Metropolis dynamics of the antiferromagnetic Ising chain in a field

Each site of an infinite chain has a spin + or −. A configuration's weight has a factor 1/2 for each pair of equal neighbours and 3 for each + spin. Each site flips at the rate min(1, new weight/old weight). Bound the generator's gap Δ in equilibrium.

All bounds are rounded outwards (lower ones down, upper ones up). The percentage width comes from the printed bounds, as does the percentage after “at least”, which is rounded down.

Minus the generator is H = Σhᵢ, where hᵢ flips site i (the dot), and is a projector times the sum g of its two rates:
context | + → − | − → + | g
+·+ | 1 | 3/4 | 7/4
+·− −·+ | 1/3 | 1 | 4/3
−·− | 1/12 | 1 | 13/12

Path coupling gives Δ ≥ κ if a one-site difference between two copies always heals faster, by κ, than it spreads. It spreads to a neighbour at the difference of that neighbour's two flip rates. The worst contexts, one for each net rate:
context | healing rate | spreading rates at offsets −1,1 | net
−+·−− | 4/3 | 1/4, 0 | 13/12
++·+− | 7/4 | 2/3, 1/4 | 5/6
++·−− | 4/3 | 2/3, 0 | 2/3
+−·−+ | 13/12 | 1/4, 1/4 | 7/12
++·++ | 7/4 | 2/3, 2/3 | 5/12
So Δ ≥ 5/12. Taking each rate at its worst over all contexts, as Dobrushin does, leaves 13/12 − 2/3 − 2/3, which fails.

On 2 free sites (in parentheses) between fixed ones, the nonzero blocks of H are
+(++,+−,−+,−−)+: [[24,−12,−12,0], [−9,13,0,−4], [−9,0,13,−4], [0,−12,−12,24]]/12, eigenvalues 0, 13/12, 2, 37/12
+(++,+−,−+,−−)− (and 1 more with this spectrum): [[16,−4,−12,0], [−12,16,0,−4], [−9,0,10,−1], [0,−12,−12,24]]/12, characteristic polynomial x(6x − 11)(9x² − 33x + 25), eigenvalues 0, (11 − √21)/6, 11/6, (11 + √21)/6
−(++,+−,−+,−−)−: [[8,−4,−4,0], [−12,13,0,−1], [−12,0,13,−1], [0,−12,−12,24]]/12, characteristic polynomial x(12x − 13)(36x² − 135x + 122), eigenvalues 0, 13/12, (45 − √73)/24, (45 + √73)/24

On 3 free sites, the nonzero blocks of H are
+(+++,++−,+−+,+−−,−++,−+−,−−+,−−−)+: [[36,−12,−12,0,−12,0,0,0], [−9,25,0,−4,0,−12,0,0], [−9,0,17,−4,0,0,−4,0], [0,−12,−12,28,0,0,0,−4], [−9,0,0,0,25,−12,−4,0], [0,−9,0,0,−9,19,0,−1], [0,0,−12,0,−12,0,28,−4], [0,0,0,−12,0,−12,−12,36]]/12, eigenvalues 0, 0.922, (53 − √201)/24, 2.04, 2.52, …
+(+++,++−,+−+,+−−,−++,−+−,−−+,−−−)− (and 1 more with this spectrum): [[28,−4,−12,0,−12,0,0,0], [−12,28,0,−4,0,−12,0,0], [−9,0,14,−1,0,0,−4,0], [0,−12,−12,28,0,0,0,−4], [−9,0,0,0,17,−4,−4,0], [0,−9,0,0,−12,22,0,−1], [0,0,−12,0,−12,0,25,−1], [0,0,0,−12,0,−12,−12,36]]/12, eigenvalues 0, 0.943, 1.37, 1.99, 2.25, …
−(+++,++−,+−+,+−−,−++,−+−,−−+,−−−)−: [[20,−4,−12,0,−4,0,0,0], [−12,20,0,−4,0,−4,0,0], [−9,0,11,−1,0,0,−1,0], [0,−12,−12,25,0,0,0,−1], [−12,0,0,0,20,−4,−4,0], [0,−12,0,0,−12,25,0,−1], [0,0,−12,0,−12,0,25,−1], [0,0,0,−12,0,−12,−12,36]]/12, eigenvalues 0, 0.960, (45 − √217)/24, 1.87, 2.24, …

A short certificate, checked exactly, is M = {h₁,h₂} + ΣᵢΣ_P aᵢ(P) g(P) Pᵢ ≥ 0, where h = Σg(P) P, with one projector P for each context:
context | g | a₁, a₂ | g − Σa
+·+ | 7/4 | 22/39, 22/39 | 97/156
+·− | 4/3 | 25/52, 3/13 | 97/156
−·+ | 4/3 | 3/13, 25/52 | 97/156
−·− | 13/12 | 3/13, 3/13 | 97/156
The anticommutators have total weight 1 at distance 1, as in H², and farther terms commute and have products ≥ 0. So the translates of M add up to at most H² − (97/156)H, and Δ ≥ 97/156.

The transfer matrix on +, − is [[3,2], [6,1]]/2. From 4x² − 8x − 9 = 0 its top eigenvalue is (2 + √13)/2, with left vector (1, 0.4343) and right (1, 1.303). Unrounded, these give P(++) = 0.342, P(+−) = 0.297, P(−+) = 0.297, P(−−) = 0.064.

Upper bounds. A test function Σₓe^(ikx)uₓ gives Δ ≤ f/S, its Dirichlet form over its variance, per site. Below, [w] is 1 where the string w occurs and 0 elsewhere. For u = spin at k = π, f sums probability × rate × |change|² over one direction of each move that contributes: +(−→+)+ 0.2439 × 3/4 × 4; +(−→+)− 0.05296 × 1 × 4; −(−→+) 0.06446 × 1 × 4. S is the Fourier sum of the covariances at all distances, and both come from unrounded values. The best few distinct bounds from each length of string, with k the best multiple of π/2 or π/3 for each u:
u | mean | covariance at distance 0, 1, … | k | S | f | Δ ≤
spin | 0.277 | 0.923, −0.264, 0.0757 | π | 1.664 | 1.201 | 0.722
[++] | 0.342 | 0.225, 0.0661, −0.0189 | 2π/3 | 0.189 | 0.289 | 1.53
[+−] | 0.297 | 0.209, −0.0881, 0.0252 | π | 0.4557 | 0.4063 | 0.892
[+−+] | 0.244 | 0.184, −0.0595, 0.0337 | π | 0.3977 | 0.3044 | 0.766
[−+−] | 0.138 | 0.119, −0.0190, 0.0337 | π | 0.251 | 0.310 | 1.24
[+−+−] | 0.113 | 0.101, −0.0129, 0.0304, −0.0129 | π | 0.223 | 0.297 | 1.34
Optimizing u on 2, 3, 4, 7, 9 sites (2, 4, 8, 64, 256 parameters, 0.6 s) gives Δ ≤ 0.7220, 0.714631, 0.714630, 0.714630, 0.714630 at k = π.

Lower bounds. Let εₘ be the least nonzero level of m consecutive terms with the worst fixed boundary. Terms more than 1 apart commute, so their products are ≥ 0, and ‖h‖ ≤ 7/4. Squaring the block and adding its translates, as Knabe did, then gives Δ ≥ (mεₘ − 7/4)/(m − 1). Gosset and Mozgunov's weights j(m + 1 − j) on the terms give (75/77)(ε₈ − 7/60) at m = 8. More flexibly, a semidefinite program makes Σᵢⱼhᵢhⱼ/(m − |i − j|) − γΣhᵢ/m + Y⊗1 − 1⊗Y ≥ 0 on the block, where Y acts on the excited states of m − 1 terms, within each class of strings that they connect. Over all translates Y cancels and only distant products are missing, so H² ≥ γH and Δ ≥ γ.
m | largest matrix | εₘ ≥ | that boundary | Knabe | Gosset–Mozgunov | unknowns in Y | γ | seconds
2 | 4 | 1.069 | +…− | 0.388 | 0.388 | 4 | 0.6217 | 0.02
3 | 8 | 0.9216 | +…+ | 0.5074 | 0.550 | 24 | 0.7046 | 0.03
4 | 16 | 0.8510 | +…+ | 0.551 | 0.596 | 112 | 0.714618 | 0.05
5 | 32 | 0.8113 | +…+ | 0.576 | 0.613 | – | not run | <0.01
6 | 64 | 0.7869 | +…+ | 0.594 | 0.6216 | – | not run | 0.01
7 | 128 | 0.7706 | +…+ | 0.607 | 0.624 | – | not run | 0.04
8 | 256 | 0.7593 | +…+ | 0.617 | 0.625 | – | not run | 0.2

What mattered at m = 4. Each version of that inequality is limited by a worst block state (uncertified), whose products at distance 0, 1, … add up to about the best γ, in units of its energy. With Y = 0 it has 14, 36, 36, 14% of its energy on successive terms, whereas Y forces equal shares.
version | % of its energy in the leading contexts | products by distance | γ
Y = 0 | +·+: 60, +·−: 18, −·+: 18, −·−: 4 | 1.575, −0.974, 0.016, ≈0 | 0.617
no products beyond distance 1 | +·+: 55, +·−: 20, −·+: 20, −·−: 5 | 1.550, −0.888 | 0.661
full | +·+: 58, +·−: 19, −·+: 19, −·−: 4 | 1.566, −0.869, 0.018, ≈0 | 0.714618

So 0.714618 ≤ Δ ≤ 0.714630, a width of 0.0017% of the upper bound. The level ε₈ exceeds Δ by at least 6.2%.